8 bosons with Coulomb and harmonic forces in 2D

In the 2D continuum (ħ = 1), 8 bosons have H = Σ pᵢ²/2 + Σ (−1/rᵢⱼ + rᵢⱼ²/10), with 28 pairs. Bound the lowest energy E at zero total momentum.

Final and intermediate bounds are rounded outwards (lower ones down, upper ones up), with their coefficients rounded in the safe direction. Gaps come from the printed numbers.

1. Hall and Post's identity. At zero total momentum Σ pᵢ² = Σ (pᵢ − pⱼ)²/8, so H is 1/4 of a sum over pairs of h = −∇² − 4/r + 0.4r².

2. A Coulomb envelope. Positive powers of r are convex in 1/r, so they lie above their tangents, and −∇² − g/r ≥ −g²/(2ℓ + 1)² at angular momentum ℓ.
Touching at r = 0.1, h ≥ −∇² + 0.012 − 4.0008/r ≥ 0.012 − 4.0008²/1 ≥ −15.995.
So E ≥ 7(−15.995) ≥ −111.97.

3. Local energies. If φu > 0 and Q = r(h − ε)(φu)/φ ≥ 0, then h ≥ ε at that angular momentum, by Barta's inequality. The polynomial u is the series solution of Q = 0, cut off and rounded down.
ε = −22, φ = exp(−4.3r − 0.15r²): Q = −ru″ − (1 − 8.6r − 0.6r²)u′ + (0.3 + 4.11r − 2.58r² + 0.31r³)u.
Then u = 1 + 0.3r gives Q ≥ 6.78r − 1.17r² − 0.464r³ + 0.093r⁴ ≥ r(r − 4.31)²(0.3376 + 0.093r), term by term.
ε = −19.0, φ = exp(−4.3r − 0.15r²): Q = −ru″ − (1 − 8.6r − 0.6r²)u′ + (0.3 + 1.11r − 2.58r² + 0.31r³)u.
Then u = 1 + 0.3r + 0.94r² gives Q ≥ 0.02r + 14.3r² + 1.70r³ − 2.34r⁴ + 0.291r⁵ ≥ r²(r − 5.0)²(0.57 + 0.291r), term by term.
ε = −17.0, φ = exp(−4.3r − 0.15r²): Q = −ru″ − (1 − 8.6r − 0.6r²)u′ + (0.3 − 0.89r − 2.58r² + 0.31r³)u.
Then u = 1 + 0.3r + 0.44r² + 0.55r³ gives Q ≥ 0.02r + 0.083r² + 14.0r³ − 0.542r⁴ − 1.29r⁵ + 0.170r⁶ ≥ r³(r − 5.27)²(0.5018 + 0.170r), term by term.
ε = −15.993, φ = exp(−4.3r − 0.15r²): Q = −ru″ − (1 − 8.6r − 0.6r²)u′ + (0.3 − 1.897r − 2.58r² + 0.31r³)u.
Then u = 1 + 0.3r + 0.193r² + 0.0453r³ + 0.0364r⁴ gives Q ≥ 0.001r + 0.0007r² + 0.001409r³ + 0.8537r⁴ − 0.03874r⁵ − 0.07987r⁶ + 0.01128r⁷ ≥ r⁴(r − 5.0)²(0.0329 + 0.01128r), term by term.
The first polynomial gives E ≥ 7(−22) = −154, and the last E ≥ 7(−15.993) ≥ −111.96.

4. A trial state. With all 8 in exp(−r²/2), the relative motion has the oscillator energy 7, half of it kinetic, and Σ⟨1/rᵢⱼ⟩ = 28·√(π/2) ≥ 35.092 and Σ⟨rᵢⱼ²⟩ = 28·2 = 56.

5. The upper bound. Stretching that state by t gives ⟨H⟩ ≤ 7/(2t²) − 35.092/t + 5.6t². At t = 0.2, E ≤ −87.73.

Result: −111.96 ≤ E ≤ −87.73. Relative to the trial state's kinetic energy, (7/2)/0.2² = 87.5, the gaps are 27.7% (Coulomb envelope), 75.7% (first polynomial) and 27.7% (last polynomial). The pair's numerical solution, which guided each ε, would give −111.74 (uncertified).

Second case. 8 bosons have H = Σ pᵢ²/2 + Σ (−1/rᵢⱼ + rᵢⱼ²/2), with 28 pairs.

1. Hall and Post's identity. At zero total momentum Σ pᵢ² = Σ (pᵢ − pⱼ)²/8, so H is 1/4 of a sum over pairs of h = −∇² − 4/r + 2r².

2. A Coulomb envelope.
Touching at r = 0.1, h ≥ −∇² + 0.06 − 4.004/r ≥ 0.06 − 4.004²/1 ≥ −15.973.
So E ≥ 7(−15.973) ≥ −111.82.

3. Local energies.
ε = −21, φ = exp(−4.3r − 0.35r²): Q = −ru″ − (1 − 8.6r − 1.4r²)u′ + (0.3 + 3.91r − 6.02r² + 1.51r³)u.
Then u = 1 + 0.3r gives Q ≥ 6.58r − 4.43r² − 0.296r³ + 0.453r⁴ ≥ r(r − 2.04)²(1.552 + 0.453r), term by term.
ε = −16.5, φ = exp(−4.3r − 0.35r²): Q = −ru″ − (1 − 8.6r − 1.4r²)u′ + (0.3 − 0.59r − 6.02r² + 1.51r³)u.
Then u = 1 + 0.3r + 0.52r² gives Q ≥ 3.32r² + 0.853r³ − 2.68r⁴ + 0.785r⁵ ≥ r²(r − 2.11)²(0.6327 + 0.785r), term by term.
ε = −15.90, φ = exp(−4.3r − 0.35r²): Q = −ru″ − (1 − 8.6r − 1.4r²)u′ + (0.3 − 1.19r − 6.02r² + 1.51r³)u.
Then u = 1 + 0.3r + 0.37r² + 0.057r³ gives Q ≥ 0.005r² + 1.78r³ − 1.61r⁴ + 0.215r⁵ + 0.0860r⁶ ≥ r³(r − 1.81)²(0.5263 + 0.0860r), term by term.
The first polynomial gives E ≥ 7(−21) = −147, and the last E ≥ 7(−15.90) = −111.3.

4. A trial state. As in the last case.

5. The upper bound. Stretching that state by t gives ⟨H⟩ ≤ 7/(2t²) − 35.092/t + 28t². At t = 0.197, E ≤ −86.86.

Result: −111.3 ≤ E ≤ −86.86. Relative to the trial state's kinetic energy, (7/2)/0.197² ≈ 90.2, the gaps are 27.7% (Coulomb envelope), 66.7% (first polynomial) and 27.1% (last polynomial). The pair's numerical solution would give −110.72 (uncertified).